Stretching zero-point energy of carbamoyl chloride

Consider the 5 bonds of carbamoyl chloride (SMILES NC(=O)Cl), leaving out all other motion: 1 is C–N (1.350 Å, a = 2.04 Å⁻¹); 2 is C–O (1.192 Å, a = 2.27 Å⁻¹); 3 is C–Cl (1.818 Å, a = 1.72 Å⁻¹); 4 is N–H (1.014 Å, a = 2.12 Å⁻¹); 5 is N–H (1.011 Å, a = 2.11 Å⁻¹). With Δrᵢ a bond's extension and aᵢ its Morse parameter, let xᵢ = aᵢΔrᵢ ∈ ℝ, pᵢ = −i∂/∂xᵢ and yᵢ = 1 − exp(−xᵢ). Wilson's kinetic matrix and B3LYP/def2-SVP force constants, rounded and without couplings under 0.4%, give symmetric matrices g and f. In cm⁻¹, H = p·gp + y·fy, with

p·gp = 10.9p₁² + 12.7p₂² + 5.58p₃² + 80.6p₄² + 79.8p₅² − 8p₁p₂ − 3.4p₁p₃ − 4.9p₁p₄ − 5.4p₁p₅ − 5.8p₂p₃ − 5.5p₄p₅,
y·fy = 47500y₁² + 71400y₂² + 21800y₃² + 41400y₄² + 42600y₅² + 11000y₁y₂ + 9000y₁y₃ + 1000y₁y₄ + 530y₁y₅ + 12000y₂y₃ − 470y₂y₄ − 560y₂y₅ − 550y₃y₅ − 520y₄y₅.

Bound its lowest eigenvalue E. All claims are about this model, not about experiment.

Bounds, including any figure marked "at least", are rounded outwards (lower ones down, upper ones up); within lower bounds, ε and d·η/2 are rounded up, and the bonds' energies down. The percentages below come from the printed numbers.

Uncoupled, each bond would be a Morse oscillator with energy √(gᵢᵢfᵢᵢ) − gᵢᵢ/4, in all 716.823 + 949.075 + 347.380 + 1806.552 + 1823.818 = 5643.648. Since |2gᵢⱼpᵢpⱼ| ≤ ε(gᵢᵢpᵢ² + gⱼⱼpⱼ²) for ε = |gᵢⱼ|/√(gᵢᵢgⱼⱼ), and likewise for f, paying for the cross terms leaves the shares (0.267, 0.315, 0.437, 0.882, 0.873) of the gᵢᵢ and (0.747, 0.741, 0.697, 0.976, 0.971) of the fᵢᵢ. So E ≥ 320.62 + 459.06 + 191.87 + 1677.06 + 1680.13 = 4328.74, and with one quantum in bond 3 the next level is at least 4708.84.

Completing a square with any vector field F(x) gives p·gp ≥ div F − F·g⁻¹F. Take F = N(y − η) for a matrix N with diagonal d, so that div F = Σdᵢ(1 − yᵢ), and put η = f⁻¹d/2. What remains is a quadratic form, and

E ≥ tr N − d·η/2 whenever f − Nᵀg⁻¹N ⪰ 0.

For N = diag(431.8, 651.8, 211.4, 1722.7, 1727.3) that matrix has the pivots 24400, 19600, 9810, 3150, 2.77, and E ≥ 4745 − 38.11. The choice N = √(gf) makes the matrix vanish. Its trace is half the sum of the harmonic frequencies 603.8, 1289.1, 1935.6, 3596.4, 3746.6, which before their rounding is at least 5585.74. It has d = (685.25, 924.23, 307.63, 1825.82, 1842.82) and η = (0.00576, 0.00581, 0.00454, 0.0222, 0.0218), whose unrounded values give d·η/2 ≤ 45.66.

From above, take the product of exp(−bᵢ(1 − mᵢ)xᵢ + bᵢyᵢ), with b = (66.01, 74.98, 62.5, 22.66, 23.1) and means ⟨y⟩ = m = (0.00602, 0.00591, 0.00541, 0.0222, 0.0218). Its energy is 2798.85 (kinetic) + 2799.60 (variances) + 46.32 (m·fm). Ritz's method multiplies it by polynomials in y. Each distance below is to the best opposite bound, 5540.08 or 5540.39, relative to the anharmonic correction 45.66.

method | bound | distance | time
N diagonal | ≥ 4706.89 | 1830% | 30 ms
N on bonds that meet (17 entries) | ≥ 5530.7 | 21% | 40 ms
N full (25 entries) | ≥ 5540.08 | 0.68% | 10 ms
degree 0 (1 function) | ≤ 5644.8 | 229% | 40 ms
degree 2 (21 functions) | ≤ 5550.0 | 22% | 40 ms
degree 4 (126 functions) | ≤ 5541.5 | 3.1% | 50 ms
degree 6 (462 functions) | ≤ 5540.51 | 0.94% | 60 ms
degree 8 (1287 functions) | ≤ 5540.40 | 0.70% | 90 ms
degree 12 (6188 functions) | ≤ 5540.39 | 0.68% | 700 ms

Temple's inequality cannot start, since 4708.84 is 832 below the trial energy. So 5540.08 ≤ E ≤ 5540.39 for carbamoyl chloride, and the uncoupled value is too high by at least 100.

Forcing some entries of N to zero, and maximizing its trace again, shows what the 5 kinds of pair with the largest |NᵢⱼNⱼᵢ| are worth; the loss is the fall in the lower bound. Couplings are relative to the geometric mean of the diagonal, and the correlation of the y's is the Ritz state's.

pairs | bonds | in g | in f | correlation | loss
(1,2) | C–N, C–O | −0.340 | 0.094 | −0.210 | 220
(1,5) | C–N, N–H | −0.092 | 0.006 | −0.046 | 62
(4,5) | N–H, N–H | −0.034 | −0.006 | −0.014 | 74
(1,4) | C–N, N–H | −0.083 | 0.011 | −0.044 | 48
(1,3) | C–N, C–Cl | −0.218 | 0.140 | −0.188 | 84

For other masses, recalculate the full N, and the Ritz value at degree 12 with b and m adapted to the new g. A deuteron on bond 4 makes g₄₄ = 43.04 and 5055.72 ≤ E ≤ 5056.03. A deuteron on bond 5 makes g₅₅ = 42.59 and 5050.43 ≤ E ≤ 5050.74. In this model deuterium therefore prefers bond 5 (N–H), by at least 4.9 cm⁻¹.

Gaps and ratios use the printed bounds unless stated. Intermediate decimals and uncertified values are each rounded from full precision. The final lower bound is that of the full N, kept to eight decimals.